Ground-state bootstrap of a chain of quartic oscillators

On the whole of ℝ⁴, with ħ = 1, H = ½(p_x² + p_y² + p_z² + p_w²) + V and
  V = 0.5(x² + y² + z² + w²) + (x⁴ + y⁴ + z⁴ + w⁴) + 2[(x² − y²)² + (y² − z²)² + (z² − w²)²].
Bound the ground energy E₀ on both sides.

Bounds, including derived ones, are rounded outwards (lower ones down, upper ones up). Widths and growth factors come from the printed numbers, and keep two significant digits.

Expanded, V = 3x⁴ − 4x²y² + 5y⁴ − 4y²z² + 5z⁴ − 4z²w² + 3w⁴ + 0.5x² + 0.5y² + 0.5z² + 0.5w². The ground state is invariant under w → −w, z → −z, y → −y, x → −x and (x, y, z, w) → (w, z, y, x). The partial derivatives of V are
  V_x = 12x³ − 8xy² + x
  V_y = −8x²y + 20y³ − 8yz² + y
  V_z = −8y²z + 20z³ − 8zw² + z
  V_w = −8z²w + 12w³ + w
Stationarity, ⟨[H, O]⟩ = 0, gives
  O = xp_x: ⟨p_x²⟩ = 12⟨x⁴⟩ − 8⟨x²y²⟩ + ⟨x²⟩
  O = yp_y: ⟨p_y²⟩ = −8⟨x²y²⟩ + 20⟨y⁴⟩ − 8⟨y²z²⟩ + ⟨y²⟩
So E₀ = ⟨ε⟩, with ε = 9x⁴ − 12x²y² + 15y⁴ − 12y²z² + 15z⁴ − 12z²w² + 9w⁴ + x² + y² + z² + w².

Every state has ⟨O†O⟩ ≥ 0, and the ground state also has ⟨O†[H, O]⟩ ≥ 0, as O cannot lower its energy. For O = ∂_x + W, with a polynomial W, these are ⟨P⟩ ≥ 0 and ⟨N⟩ ≥ 0, where
  P = xV_x + W² − W_x, N = ½V_xx − 2WV_x + 0.5|∇W|², and likewise in the other variables.

From below:
  O = ∂_x + 1.5x: P₁ = 12x⁴ − 8x²y² + 3.25x² − 1.5
  O = ∂_y + 1.5y: P₂ = −8x²y² + 20y⁴ − 8y²z² + 3.25y² − 1.5
  O = ∂_z + 1.5z: P₃ = −8y²z² + 20z⁴ − 8z²w² + 3.25z² − 1.5
  O = ∂_w + 1.5w: P₄ = −8z²w² + 12w⁴ + 3.25w² − 1.5
  ε − 0.5P₁ − 0.5P₂ − 0.5P₃ − 0.5P₄ = 3x⁴ − 4x²y² + 5y⁴ − 4y²z² + 5z⁴ − 4z²w² + 3w⁴ − 0.625x² − 0.625y² − 0.625z² − 0.625w² + 3
This equals 2.56 + vᵀGv, where the positive pivots of G's Gaussian elimination show that it is a sum of squares:
  v = (w², z², y², x², 1), G = [3, −2, 0, 0, −0.3125; −2, 5, −2, 0, −0.3125; 0, −2, 5, −2, −0.3125; 0, 0, −2, 3, −0.3125; −0.3125, −0.3125, −0.3125, −0.3125, 0.44], pivots ≈ 3.0, 3.7, 3.9, 2.0, 0.049
Hence E₀ ≥ 2.56.

From above:
  O = ∂_x + 4.4x: N₅ = −105.6x⁴ + 70.4x²y² + 9.2x² − 4y² + 10.18
  O = ∂_y + 5.6y: N₆ = 89.6x²y² − 224y⁴ + 89.6y²z² − 4x² + 18.8y² − 4z² + 16.18
  O = ∂_z + 5.6z: N₇ = 89.6y²z² − 224z⁴ + 89.6z²w² − 4y² + 18.8z² − 4w² + 16.18
  O = ∂_w + 4.4w: N₈ = 70.4z²w² − 105.6w⁴ − 4z² + 9.2w² + 10.18
  −ε − 0.13N₅ − 0.098N₆ − 0.098N₇ − 0.13N₈ = 4.728x⁴ − 5.9328x²y² + 6.952y⁴ − 5.5616y²z² + 6.952z⁴ − 5.9328z²w² + 4.728w⁴ − 1.804x² − 1.9304y² − 1.9304z² − 1.804w² − 5.81808
This equals −8.3 + vᵀGv:
  v = (w², z², y², x², 1), G = [4.728, −2.9664, 0, 0, −0.902; −2.9664, 6.952, −2.7808, 0, −0.9652; 0, −2.7808, 6.952, −2.9664, −0.9652; 0, 0, −2.9664, 4.728, −0.902; −0.902, −0.9652, −0.9652, −0.902, 2.48192], pivots ≈ 4.7, 5.1, 5.4, 3.1, 0.11
Hence E₀ ≤ 8.3.

Give weight 1 to x, y, z and w and weight 2 to each momentum. Both conditions, for all O up to a total weight, and stationarity, for products of two such O, form a semidefinite program in the moments. Its least and greatest ⟨H⟩ bound E₀, and its duals are checked exactly. The width between the bounds is relative to the zero-point energy, E₀ − min V ≈ 4.17.

constraints | free moments | lower | upper | width | seconds
⟨V⟩ with position moments only | 8 | 0 | none | — | 0.05
weight 2, without ⟨O†[H, O]⟩ ≥ 0 | 8 | 2.61 | none | — | 0.09
weight 2 (19 operators) | 8 | 2.61 | 8.18 | 1.3 | 0.1
weight 3 (55 operators) | 22 | 4.144 | 4.39 | 0.059 | 0.4
weight 4 (140 operators) | 51 | 4.16549 | 4.1721 | 0.0016 | 2
weight 5 (316 operators) | 109 | 4.1658919 | 4.165935 | 1.0×10⁻⁵ | 8
weight 6 (660 operators) | 216 | 4.16589809 | 4.16589840 | 7.4×10⁻⁸ | 69

Trial states give E₀ ≤ 4.182 (Hartree product) and E₀ ≤ 4.1658991 (15 oscillator states a variable). The bootstrap's upper bound passes the first at weight 4.

With constraints left out at weight 4, each bound's distance from the opposite end of the best interval, [4.16589809, 4.16589840], grows by the factor in brackets:

restriction | lower | upper
momenta appear in no product | 4.123 (×110) | 8.18 (×650)
no product of two momenta | 4.1641 (×4.4) | 4.1741 (×1.3)
no O above weight 2 mixes variables | 4.05 (×280) | 4.51 (×55)
no O above weight 2 mixes three variables | 4.16546 (×1.1) | 4.1726 (×1.1)
⟨O†[H, O]⟩ ≥ 0 only to weight 3, stationarity kept | 4.144 (×54) | 4.39 (×36)

The same constraints bound other means. The further columns are uncertified.

mean of | certified at weight 4 | a loose optimum at weight 2, without ⟨O†[H, O]⟩ ≥ 0 | Hartree product state
x² | [0.2056, 0.2067] | 0.3286 | 0.20
y² | [0.1852, 0.1868] | 0.33 | 0.18
x²y² | [0.04110, 0.04181] | 0.11 | 0.038
y²w² | [0.03819, 0.03903] | 0.11 | 0.038
x⁴ | [0.11434, 0.11472] | 0.1080 | 0.11
p_x² | [1.2477, 1.2501] | 0.76 | 1.25

The loose optimum has ⟨x⁴⟩/⟨x²⟩² = 1.00, as if |x| took a single value, while the true ratio is in [2.676, 2.714]. O = x − 0.13x³ + 0.09xy² + 0.01xz² has zero mean, ⟨O[H, O]⟩ ≤ 0.4467 and ⟨O²⟩ ≥ 0.1852, so E₁ − E₀ ≤ 2.412 (diagonalization gives 2.395). The variance of x is at least 0.205, so the dipole sum rule makes its polarizability at least 4 × 0.205² ≥ 0.168.